Necessary and sufficient conditions for the Gaussian shell of radius 1 to bind in two dimensions

In the continuum in two dimensions, H = −∇² − g v(r) (ħ = 1, mass ½), with v(r) = e^(−(r − 1)²). For angular momenta m = 1, 2, 4, 5, 6, 7 and 15, bound the coupling at which the first bound state appears.

Bounds and their coefficients are rounded outwards (lower bounds down, sufficient couplings up). The table of lower bounds and the errors come from the printed numbers.

With t = ln r and λ = m, a sector binds exactly when some w(t), which stands for the radial function, has ∫(w′² + λ²w²) dt < g∫q w² dt, where q = r²v. Hölder's inequality and the sharp Sobolev inequality on the line then require g^p I(p) ≥ C(2λ)^(2p−1), with I(p) = ∫q^p dt and C = p^p Γ(p)²/((p − 1)^(p−1) Γ(2p)) (Glaser–Martin–Grosse–Thirring). p = 1 is Bargmann's condition.

I(1) = ∫ r e^(−(r − 1)²) dr ≈ 1.81699, so g ≥ 1.1007λ
I(5/4) = ∫ r^(3/2) e^(−5(r − 1)²/4) dr ≈ 1.84475, so g ≥ 1.5798λ^(6/5)
I(3/2) = ∫ r²e^(−3(r − 1)²/2) dr ≈ 1.92365, so g ≥ 1.6510λ^(4/3)
I(2) = ∫ r³e^(−2(r − 1)²) dr ≈ 2.19415, so g ≥ 1.5590λ^(3/2)
I(3) = ∫ r⁵e^(−3(r − 1)²) dr ≈ 3.15528, so g ≥ 1.3165λ^(5/3)
I(4) = ∫ r⁷e^(−4(r − 1)²) dr ≈ 4.84828, so g ≥ 1.1563λ^(7/4)
I(6) = ∫ r¹¹e^(−6(r − 1)²) dr ≈ 12.5516, so g ≥ 0.97869λ^(11/6)
p → ∞ is Hardy's bound. q peaks at r ≈ 1.62, where dq/dr = 2r(1 + r − r²)e^(−(r − 1)²) vanishes, and q ≤ 1.7869 gives g ≥ 0.55962λ².

The resulting lower bounds on g are:
m | p = 1 | 5/4 | 3/2 | 2 | 3 | 4 | 6 | ∞
1 | 1.10 | 1.579 | 1.651 | 1.55 | 1.31 | 1.15 | 0.978 | 0.559
2 | 2.20 | 3.62 | 4.16 | 4.409 | 4.17 | 3.88 | 3.48 | 2.23
4 | 4.40 | 8.33 | 10.4 | 12.47 | 13.269 | 13.08 | 12.42 | 8.95
5 | 5.50 | 10.8 | 14.1 | 17.4 | 19.24 | 19.33 | 18.71 | 13.9
6 | 6.60 | 13.5 | 18.0 | 22.9 | 26.08 | 26.597 | 26.13 | 20.1
7 | 7.70 | 16.3 | 22.1 | 28.8 | 33.7 | 34.83 | 34.67 | 27.4
15 | 16.5 | 40.7 | 61.0 | 90.5 | 120 | 132.1 | 140.2 | 125

Any trial w gives a sufficient coupling, the left side's integral over the right's. Calogero's has a kink at r = R, and the Sobolev optimizers are smooth.
m = 1: min(r/R, R/r) with R = 1.5 gives 2/1.0238, or 1.96. √sech(2 ln(r/1.4)) gives (3π/4)/1.41060, or 1.6704.
m = 2: min(r/R, R/r)² with R = 1.5 gives 4/0.69144, or 5.79. sech(2 ln(r/1.5)) gives (16/3)/1.19820, or 4.4512.
m = 4: min(r/R, R/r)⁴ with R = 1.6 gives 8/0.40755, or 19.7. sech²(2 ln(r/1.5)) gives (64/5)/0.958333, or 13.357.
m = 5: min(r/R, R/r)⁵ with R = 1.6 gives 10/0.33567, or 29.8. sech³(5 ln(r/1.5)/3) gives (128/7)/0.936220, or 19.532.
m = 6: min(r/R, R/r)⁶ with R = 1.6 gives 12/0.28463, or 42.2. sech³(2 ln(r/1.6)) gives (768/35)/0.819963, or 26.761.
m = 7: min(r/R, R/r)⁷ with R = 1.6 gives 14/0.24670, or 56.8. sech³(7 ln(r/1.6)/3) gives (128/5)/0.728082, or 35.17.
m = 15: min(r/R, R/r)¹⁵ with R = 1.6 gives 30/0.11816, or 254. sech⁸(15 ln(r/1.6)/8) gives (196608/2431)/0.569011, or 142.134.

A validated node count gives the true thresholds, and relative errors are measured from the middle of its interval. The table has them for the better upper bound and for the best finite p above. Its last columns share out the latter's loss, unless that is negligible, between the two inequalities, in the true state (uncertified).
m | between | upper bound's error | p | its error | Hölder's share | Sobolev's
1 | 1.66572 and 1.66573 | 0.28% | 3/2 | 0.88% | 85% | 15%
2 | 4.44273 and 4.44274 | 0.19% | 2 | 0.76% | 81% | 19%
4 | 13.3270 and 13.3271 | 0.22% | 3 | 0.44% | 77% | 23%
5 | 19.4398 and 19.4399 | 0.47% | 4 | 0.57% | 65% | 35%
6 | 26.6689 and 26.6690 | 0.35% | 4 | 0.27% | 74% | 26%
7 | 35.015 and 35.016 | 0.44% | 4 | 0.53% | 65% | 35%
15 | 142.0505 and 142.0506 | 0.059% | 6 | 1.3% | 55% | 45%